Stark shift of 2,3-difluoroaniline at 20 kV/cm

Treat 2,3-difluoroaniline (SMILES Nc1cccc(F)c1F) as a rigid rotor with principal axes a, b and c, ignoring nuclear spin and any torsion or inversion (whose tunnelling can average away a component of a real dipole). Its calculated dipole (B3LYP/def2-SVPD) is 2.67 D along the a axis, 1.45 D along the b axis and 0.81 D along the c axis. With no angular momentum about the field, a state is a function of the field's direction n = (x, y, z) in the frame (a, b, c). In GHz, with its rounded rotational constants, a coupling of 0.5034 per D·kV/cm and L = −i n×∇ on the unit sphere,

H = 2.29 L_x² + 1.79 L_y² + L_z² − 26.9x − 14.6y − 8.2z.

Bound its lowest eigenvalue E, and how well 20 kV/cm orients the dipole. All claims are about this model, not about experiment.

Bounds, including derived ones and any figure marked "at least", are rounded outwards (lower ones down, upper ones up), and the field term's minimum is rounded down. Gaps and percentages come from the printed bounds.

The field term alone gives E ≥ −31.6862. To use the kinetic energy, take Barta's bound E ≥ min Hψ/ψ with ψ = exp(k·n). The linear part of this local energy is (2.79k_x − 26.9)x + (3.29k_y − 14.6)y + (4.08k_z − 8.2)z, and the rest is −2.29(n×k)_x² − 1.79(n×k)_y² − (n×k)_z². Cancelling the linear part, with k ≈ (9.64, 4.44, 2.01), proves E ≥ −220, worse than before. The better choice k = (2.32, 1.2, 0.635) has

Hψ/ψ ≈ −20.427x − 10.652y − 5.609z − 2.162x² + 5.568xy + 5.274xz − 6.306y² + 3.49yz − 12.932z².

Add 13.73(x² + y² + z² − 1), which is zero, and complete the squares:

11.57(x + 0.2407y + 0.228z − 0.8829)² + 6.754(y + 0.1644z − 0.4246)² + 0.01425(z − 0.3427)² − 23.967.

Done in exact fractions, this gives E ≥ −23.97.

From above, k = (2.8, 1.45, 0.76) has |⟨n⟩| = coth 2|k| − 1/(2|k|) = 0.8458488, with |k| = 3.243470, and energy (0.8458488/3.243470)(1.395·2.8² + 1.645·1.45² + 2.04·0.76² − 26.9·2.8 − 14.6·1.45 − 8.2·0.76). Hence E ≤ −22.726.

For a convergent ladder, keep the spherical harmonics up to J, and within the rest replace the field term by its minimum, about −31.6862. That lowers H and leaves only shell J + 1 coupled; higher shells lie above 1(J + 2)(J + 3) − 31.6862. At J = 0 the coupled levels solve E = −26.9²/[3(−28.90 − E)] − 14.6²/[3(−28.40 − E)] − 8.2²/[3(−27.61 − E)], and the bound is the least of all these.

J | lower | Ritz (upper) | gap/|E| | time
0 | −38 | 0 | 167% | 5 ms
1 | −34 | −16 | 79% | 6 ms
2 | −27.3 | −21.4 | 26% | 6 ms
3 | −23.31 | −22.57 | 3.2% | 5 ms
4 | −22.815 | −22.769 | 0.20% | 6 ms
5 | −22.7909 | −22.7886 | 0.010% | 9 ms
6 | −22.789944 | −22.789871 | 0.00032% | 10 ms
7 | −22.789920 | −22.789917 | 1.3×10⁻⁵% | 10 ms

So the exponentials miss E by 5.2% from below and 0.28% from above, and the ladder passes them at J = 3 and J = 4. Second-order perturbation theory, −(26.9²/2.79 + 14.6²/3.29 + 8.2²/4.08)/3 = −113.5, is too low by at least 90. Harmonic libration about the field, with quanta 8.255 and 10.99, gives half their sum less 31.6862, or −22.06, too high by at least 0.72. Taken alone, the dipole along a gives [−18.988, −18.987], the dipole along b gives [−8.5660, −8.5659] and the dipole along c gives [−3.5057, −3.5056]; their sum is too low by at least 8.2.

E is concave in the field, and its slope against the relative field is −√(26.9² + 14.6² + 8.2²)⟨cos⟩, for the angle between dipole and field. At 19.8 and 20.2 kV/cm it is at least −22.52143 and −23.05866, against at most −22.78991 midway. So (−22.52143 + 22.78991)/0.01 ≤ √(26.9² + 14.6² + 8.2²)⟨cos⟩ ≤ (−22.78991 + 23.05866)/0.01, and for 2,3-difluoroaniline ⟨cos⟩ lies in [0.84731, 0.84817]. The last Ritz state has ⟨n⟩ = (0.733, 0.38, 0.195), uncertified, for a dipole along (0.849, 0.461, 0.259). The next eigenvalue of this H, 2.79 above E without a field, lies in [−13.80099, −13.80094] by the last row's matrices, which is 8.98892 to 8.98898 above it.

Gaps and ratios use the printed bounds unless stated. Intermediate decimals and uncertified values are each rounded from full precision. The comparisons with E use the table's best bounds, which are tighter than the worked exponentials'.